Building a superpotential for the Morse potential, one function at a time

In the continuum in three dimensions, H = −∇² + V(r) (ħ = 1, mass ½), with V(r) = 20(5e^(−2r) − 2e^(−r)). Bound the lowest level E with ℓ = 0 and with ℓ = 1 by factorizing H. Errors are relative to the binding energy.

Bounds are rounded outwards (lower ones down, upper ones up). Errors come from the printed numbers, unless stated otherwise.

For ℓ = 0 and any φ(r), let A = d/dr − 1/r + φ. On reduced radial functions H = A†A + L, where L = V + φ′ + 2φ/r − φ², so E ≥ inf L (Barta), as A†A ≥ 0. If the solution of Au = 0 has a finite norm and energy, it gives the upper bound ⟨L⟩. Maximizing inf L is a convex problem. Of 27 candidate terms, each step adds the one that does best and can be rounded and proved in interval arithmetic, with near ties going to the shorter formula. A few of the others, picked by rank, are compared with it, using unrounded and uncertified optima. The tables give each step's bounds, L at a few radii, and the time to round and prove the lower bound. Errors are measured from the middle of the node count's interval.

1. Alone, r/(25 + r²) leaves an error of 47%. Using r e^(−0.04r²) instead would make it about the same, and using r/√(25 + r²) instead would make it about the same. With φ = 13r/(25 + r²), L = 39/(25 + r²) − 40e^(−r) − 195r²/(25 + r²)² + 100e^(−2r) ≥ −3.31, tightest at r ≈ 1.7. Here u = r (25 + r²)^(−13/2).
2. Adding r e^(−2r) removes 98% of the error. That gain would be 72% as large with r e^(−r²), under 1% with 1/√r and under 1% with a constant. With φ = 16.2r/(25 + r²) − 12.47r e^(−2r), L = 48.6/(25 + r²) − 40e^(−r) − 294.84r²/(25 + r²)² + 62.59e^(−2r) + 24.94r e^(−2r) + 404.028r²e^(−2r)/(25 + r²) − 155.5009r²e^(−4r) ≥ −2.275, tightest at r ≈ 1.3 and 2.4. Here u = r (25 + r²)^(−8.1) exp(−3.1175e^(−2r) − 6.235r e^(−2r)).
3. Adding r e^(−4r²) removes 40% of the error. That gain would be 17% as large with r/(0.25 + r²), under 1% with 1/√r and under 1% with a constant. With φ = 16.2r/(25 + r²) − 12.65r e^(−2r) − 2.8r e^(−4r²), L = 48.6/(25 + r²) − 40e^(−r) − 294.84r²/(25 + r²)² + 62.05e^(−2r) + 25.3r e^(−2r) + 409.86r²e^(−2r)/(25 + r²) − 160.0225r²e^(−4r) − 8.4e^(−4r²) + 22.4r²e^(−4r²) + 90.72r²e^(−4r²)/(25 + r²) − 70.84r²e^(−2r(1 + 2r)) − 7.84r²e^(−8r²) ≥ −2.265, tightest at r ≈ 1.4 and 2.4.

A validated node count gives −2.249871 < E < −2.249870.
step | lower | error | upper | error | L(0.8) | L(1.4) | L(2) | L(2.7) | L(4) | time
1 | −3.31 | 47% | −0.83 | 63% | 3.55 | −2.86 | −3.16 | −2.39 | −1.60 | 10 ms
2 | −2.275 | 1.1% | −2.2474 | 0.11% | −1.720 | −2.268 | −2.268 | −2.269 | −2.247 | 40 ms
3 | −2.265 | 0.67% | −2.24970 | 0.0076% | −1.963 | −2.264 | −2.256 | −2.262 | −2.245 | 90 ms

Refitting without one term multiplies the final unrounded error by 120 (r/(25 + r²)), 73 (r e^(−2r)) and 1.7 (r e^(−4r²)). At step 2 the dual optimum (uncertified), the lowest-energy distribution that these terms can't rule out, puts probabilities 0.287 and 0.713 at r ≈ 1.25 and 2.34. Its ⟨r⟩ ≈ 2.03 and ⟨V⟩ ≈ −3.02 compare with the true 2.07 and −3.00.

For ℓ = 1, L = V + φ′ + 4φ/r − φ².

1. Alone, r/√(4 + r²) leaves an error of 41%. Using r e^(−0.01r²) instead would make it 1.1 times as large, and using r e^(−0.1r) instead would make it 1.2 times as large. With φ = 1.5r/√(4 + r²), L = 7.5/√(4 + r²) − 2.25r²/(4 + r²) − 1.5r²/(4 + r²)^(3/2) − 40e^(−r) + 100e^(−2r) ≥ −2.36, tightest at r ≈ 1.9. Here u = r² exp(−1.5√(4 + r²)).
2. Adding r e^(−r²) removes 55% of the error. That gain would be 62% as large with r e^(−2r). With φ = 1.4r/√(4 + r²) − 3r e^(−r²), L = 7/√(4 + r²) − 1.96r²/(4 + r²) − 1.4r²/(4 + r²)^(3/2) − 40e^(−r) + 100e^(−2r) − 15e^(−r²) + 6r²e^(−r²) + 8.4r²e^(−r²)/√(4 + r²) − 9r²e^(−2r²) ≥ −1.98, tightest at r ≈ 2.1 and ∞. Here u = r² exp(−1.4√(4 + r²) − 1.5e^(−r²)).
3. Adding r e^(−0.01r²) removes 20% of the error. That gain would be 50% as large with r e^(−0.1r). With φ = r/√(4 + r²) − 3r e^(−r²) + 0.15r e^(−0.01r²), φ′ = 4/(4 + r²)^(3/2) + (6r² − 3)e^(−r²) + 0.003(50 − r²)e^(−0.01r²) and L ≥ −1.92, tightest at r ≈ 2.1.

A validated node count gives −1.6743 < E < −1.6742.
step | lower | error | upper | error | L(0.9) | L(1.6) | L(2.2) | L(2.9) | L(4) | time
1 | −2.36 | 41% | −1.40 | 16% | 3.19 | −2.18 | −2.19 | −1.58 | −1.09 | 20 ms
2 | −1.98 | 18% | −1.624 | 3.0% | −1.55 | −1.71 | −1.96 | −1.50 | −0.95 | 30 ms
3 | −1.92 | 15% | −1.650 | 1.4% | −1.73 | −1.69 | −1.90 | −1.49 | −1.14 | 40 ms

These factorizations alone put the excitation energy between 0.32 and 0.62.